A one-dimensional cluster A₂B₂ with contact forces

The real line holds two bosons A of mass 1 and two bosons B of mass 2. H = Σpᵢ²/2mᵢ + Σgᵢⱼδ(xᵢ − xⱼ) over six pairs (ħ = 1), where g(AA) = 0, g(AB) = −1 and g(BB) = −2. Is A₂B₂ stable, and where is the bottom E of its spectrum?

Decimal bounds, including those on the margin of stability, are rounded outwards (lower ones down, upper ones up). Percentages come from the printed bounds.

A pair of reduced mass μ has the cusp exp(−κ|x|), with κ = −μg: κ(AA) = 0 × 1/2 = 0, κ(AB) = 1 × 2/3 = 2/3 and κ(BB) = 2 × 1 = 2. So AB is bound at −½ × 2/3 × 1 = −1/3 and B₂ is bound at −½ × 2 × 2 = −2.

Hall–Post: the internal kinetic energy is the sum of the pairs' relative ones with weights (mᵢ + mⱼ)/6, and each weight divides that pair's energy. That gives E ≥ −4 × (1/3)/(1/2) − 2/(2/3) = −17/3 ≥ −5.6667.

Barta: E is at least the least Hψ/ψ of any positive ψ. The product ψ of the six cusps cancels every δ, and decays in each gap at the rate a = Σκ of the pairs spanning it. With vᵢ = −∂ᵢ ln ψ/mᵢ, the four orderings up to reflection have
ordering | a | v | Hψ/ψ = −Σ½mv² | probability
AABB | 4/3, 8/3, 10/3 | −4/3, −4/3, −1/3, 5/3 | −8/9 − 8/9 − 1/9 − 25/9 = −14/3 | 25/74
ABAB | 4/3, 10/3, 10/3 | −4/3, −1, 0, 5/3 | −8/9 − 1 − 25/9 = −14/3 | 10/37
ABBA | 4/3, 10/3, 4/3 | −4/3, −1, 1, 4/3 | −8/9 − 1 − 1 − 8/9 = −34/9 | 25/74
BAAB | 10/3, 10/3, 10/3 | −5/3, 0, 0, 5/3 | −25/9 − 25/9 = −50/9 | 2/37
The least value, in BAAB, proves E ≥ −50/9 ≥ −5.5556. The probabilities go as 1/Πa, halved for ABBA and BAAB with no separate mirror image, and averaging gives E ≤ −490/111 ≤ −4.4144.

The v need not be a gradient. Squaring ∂ᵢ + mᵢvᵢ proves E ≥ −max Σ½mv² whenever the separation speeds of two neighbours, before and after their exchange, add up to at least −2g: 0 for AA, 2 for AB and 4 for BB. The optimum rounds to this, with v reversed and negated in mirror images.
ordering | v | Σ½mv²
AABB | −1.28, −1.28, −0.36, 1.64 | 4.4576
ABAB | −1.44, −0.93, 0.15, 1.59 | 4.44105
ABBA | −1.56, −1, 1, 1.56 | 4.4336
BAAB | −1.49, 0, 0, 1.49 | 4.4402
In AABB, for instance, AA has 2 × 0 = 0, AB has 0.92 + 1.08 = 2 with ABAB and BB has 2 × 2 = 4. Hence E ≥ −4.4576.

For an upper bound, let the rate in a gap depend freely on the two groups that it separates: a = 1.4 for A–AB₂, 3.3 for B–A₂B, 2.7 for A₂–B₂ and 3.4 for AB–AB.
ordering | probability | v | Σ½mv² | contacts Σga
AABB | 0.3450 | −1.4, −1.3, −0.3, 1.65 | 4.638 | −2.7 − 6.6 = −9.3
ABAB | 0.2740 | −1.4, −1, 0.1, 1.65 | 4.708 | −1.4 − 3.4 − 3.3 = −8.1
ABBA | 0.3229 | −1.4, −1, 1, 1.4 | 3.960 | −1.4 − 6.8 − 1.4 = −9.6
BAAB | 0.0581 | −1.65, −0.1, 0.1, 1.65 | 5.455 | −3.3 − 3.3 = −6.6
The unrounded entries give E ≤ −4.4257, and sums of 3, 8 and 24 such functions, with identical particles told apart and then symmetrized, give −4.4319, −4.4342 and −4.4348 (0.59 s).

Against E ≤ −4.4348, relative gaps are 28% for Hall–Post, 25% for Barta and 0.23% for the unrounded v, whose bound is −4.4449 (8 ms). Uncertified, the optimum's multipliers (and the trial state) give probability 0.366 (0.357) to AABB, 0.285 (0.302) to ABBA and 0.281 (0.279) to ABAB, the trial state's three likeliest orderings, while ⟨δ⟩ is 0.67 (0.69) for AA, 1.12 (1.11) for AB and 2.21 (2.21) for BB.

The same bound on the fragments gives thresholds of at least −3.2034 for A + AB₂, −2 for A₂ + B₂, at least −0.6863 for B + A₂B and −2/3 for AB + AB. So A₂B₂ is stable, by at least 1.2314, or about 28% of |E|.